Bounds on the spin states of a ligand-centred triangle of ions of spin 1/2, 1 and 1

The cluster has seven orbitals and nine electrons, with model parameters in eV:
- ion A: orbital d₁ at ε = −2; U = 6
- ions B and C: orbitals d₁ and d₂ at ε = −6; U = 6, J = 1
- ligand L: orbitals x and y at ε = 0; no interaction
Each atom has Σ εᵢnᵢ + U Σ nᵢ↑nᵢ↓, plus Kanamori's (U − 5J/2)nᵢnⱼ − 2J Sᵢ·Sⱼ + J(c†ᵢ↑c†ᵢ↓cⱼ↓cⱼ↑ + h.c.) for each pair of its orbitals. The hopping −t Σσ (c†ᵢσ cⱼσ + h.c.) has t = 0.6 for A(d₁)–L(x); t = −0.3 for B(d₁)–L(x) and C(d₁)–L(x); t = 0.52 for B(d₁)–L(y); t = −0.52 for C(d₁)–L(y).

E(S) is this finite model's lowest energy with total spin S, measured from −20 eV, the rounded minimum without hopping. Which spin is lowest, and how much of the Hilbert space does a proof need?

Bounds are rounded outwards (lower ones down, upper ones up, after a tiny safety margin that can shift even round values). Unless stated otherwise, differences and percentages come from the printed numbers.

Write n(s) for an atom with n electrons and spin s. The atomic multiplets used below are
- A: 0(0) at 0; 1(1/2) at −2; 2(0) at 2
- B and C: 1(1/2) at −6; 2(1) at −9; 2(0) at −7; 3(1/2) at −5
- L: 0 for any filling

Sort the states of spin S into classes by the multiplet on each atom, merging classes that differ by a symmetry of the bond pattern. If a state's parts have lengths xₖ, then ⟨H⟩ ≥ Σ fₖxₖ² − 2Σ τₖₗxₖxₗ, where fₖ is class k's atomic energy and τₖₗ, for l < k, is the norm of the hopping between two classes. So this comparison matrix's lowest eigenvalue bounds E(S) from below. H also conserves the parity of the electron count in each of {A(d₁), B(d₁), C(d₁), L(x), L(y)}, B(d₂) and C(d₂), so each parity sector can have its own matrix, and E(S) is at least the least of their bounds. Numerically a lowest state lies in (odd, odd, odd) for S = 1/2, 3/2 and 5/2. There the matrix has 22 classes for S = 1/2, 17 classes for S = 3/2 and five classes for S = 5/2, of which the table lists the main ones.

class | A B C L | f | τ to earlier rows, S = 1/2 | τ to earlier rows, S = 3/2 | τ to earlier rows, S = 5/2 | x² at the bound, S = 1/2 | true weight
1 | 1(1/2) 2(1) 2(1) 4(0) | 0 | – | – | – | 0.914 | 0.937
2 | 1(1/2) 2(1) 2(0) 4(0) | 2 | – | – | no such state | 0.004 | <10⁻⁵
3 | 1(1/2) 3(1/2) 2(1) 3(1/2) | 4 | 0.849 to 1, 0.600 to 2 | 0.849 to 1, 0.600 to 2 | 0.849 to 1 | 0.053 | 0.041
4 | 2(0) 2(1) 2(1) 3(1/2) | 4 | 0.600 to 1 | 0.600 to 1 | 0.600 to 1 | 0.022 | 0.020
5 | 0(0) 3(1/2) 2(1) 4(0) | 6 | 0.849 to 3 | 0.849 to 3 | no such state | 0.001 | 0.0001
6 | 1(1/2) 3(1/2) 2(0) 3(1/2) | 6 | 0.600 to 2 | 0.600 to 2 | no such state | 0.0002 | <10⁻⁵
7 | 2(0) 2(1) 2(0) 3(1/2) | 6 | 0.600 to 2 | 0.600 to 2 | no such state | 0.0002 | <10⁻⁵
8 | 1(1/2) 3(1/2) 1(1/2) 4(0) | 7 | 0.735 to 3, 0.424 to 6 | 0.735 to 3, 0.424 to 6 | no such state | 0.0006 | 0.00008
9 | 2(0) 2(1) 1(1/2) 4(0) | 7 | 0.794 to 4, 0.424 to 7 | 0.849 to 4, 0.424 to 7 | no such state | 0.0003 | 0.00008
10 | 1(1/2) 3(1/2) 3(1/2) 2(0) | 8 | 0.901 to 3, 0.520 to 6 | 0.901 to 3, 0.520 to 6 | no such state | 0.0007 | 0.0003
11 | 1(1/2) 3(1/2) 3(1/2) 2(1) | 8 | 0.735 to 3, 0.735 to 6 | 0.849 to 3, 0.600 to 6 | 0.849 to 3 | 0.0005 | 0.0002
12 | 2(0) 3(1/2) 2(1) 2(0) | 8 | 0.849 to 3, 0.812 to 4, 0.424 to 7 | 0.849 to 3, 0.894 to 4, 0.424 to 7 | no such state | 0.002 | 0.0006
13 | 2(0) 3(1/2) 2(1) 2(1) | 8 | 0.600 to 3, 0.664 to 4, 0.520 to 7 | 0.600 to 3, 0.701 to 4, 0.520 to 7 | 0.600 to 3, 0.735 to 4 | 0.0009 | 0.0003
14 | 2(0) 3(1/2) 3(1/2) 1(1/2) | 12 | 0.600 to 10, 0.735 to 11, 0.697 to 12, 0.867 to 13 | 0.600 to 10, 0.735 to 11, 0.794 to 12, 0.735 to 13 | no such state | 0.00005 | 0.00001
the rest | … | … | … | … | … | 0.0001 | <0.0001

With their entries unrounded, the whole matrices' lowest eigenvalues are at least −0.29812, −0.30078 and −0.26336. Next, keep all states below a cut in f. Alone they give an upper bound. Keeping their coupling to the rest, whose own block is replaced by floors from its comparison matrix, gives a lower bound. For S = 1/2 the cuts keep 2, 6, 40, 209 and 421 of 490 states. The last row is a verified diagonalization, and the others took 2.0 s in all.

method | E(1/2) | E(3/2) | E(5/2)
classes by charge alone | ≥ −0.46505 | ≥ −0.37659 | ≥ −0.26466
classes by multiplet | ≥ −0.31009 | ≥ −0.31268 | ≥ −0.26466
classes by multiplet and parity | ≥ −0.29812 | ≥ −0.30078 | ≥ −0.26336
cut at 1 eV | [−0.299, 0.001] | [−0.301, 0.001] | [−0.264, 0.001]
cut at 3 eV | [−0.299, 0.001] | [−0.301, 0.001] | [−0.264, 0.001]
cut at 6 eV | [−0.27484, −0.25406] | [−0.27070, −0.25406] | [−0.26165, −0.25406]
cut at 10 eV | [−0.26624, −0.26601] | [−0.26551, −0.26532] | [−0.26165, −0.26164]
cut at 16 eV | [−0.26623, −0.26622] | [−0.26551, −0.26550] | [−0.26165, −0.26164]
all states | [−0.266228, −0.266227] | [−0.265508, −0.265507] | [−0.261643, −0.261642]

For S = 1/2 the multiplet bound in the sector shown misses the last row's upper end by 0.031893 eV, or 12% of |E(1/2)|, which measures the gain from hopping. Making the true state's couplings between classes all negative accounts for <0.1% of the unrounded slack; that part is interference around loops of classes. The ground state is a doublet, and the quartet is 0.719 to 0.721 meV higher. Given its upper bound, the rows down to the cut at 10 eV already exclude the other spins shown. Comparing the bounds by multiplet and parity with each other would wrongly favour S = 3/2.

With every hopping scaled, the bound by multiplet and parity and a numerical eigenvector give these brackets.

factor | E(1/2) | E(3/2) | E(5/2) | width/|E(1/2)|
0.25 | [−0.01700, −0.01687] | [−0.01701, −0.01686] | [−0.01686, −0.01685] | 0.77%
0.5 | [−0.0693, −0.0672] | [−0.0694, −0.0672] | [−0.06711, −0.06698] | 3.1%
1.5 | [−0.755, −0.589] | [−0.765, −0.585] | [−0.5750, −0.5676] | 28%
2 | [−1.524, −1.026] | [−1.533, −1.017] | [−0.984, −0.964] | 49%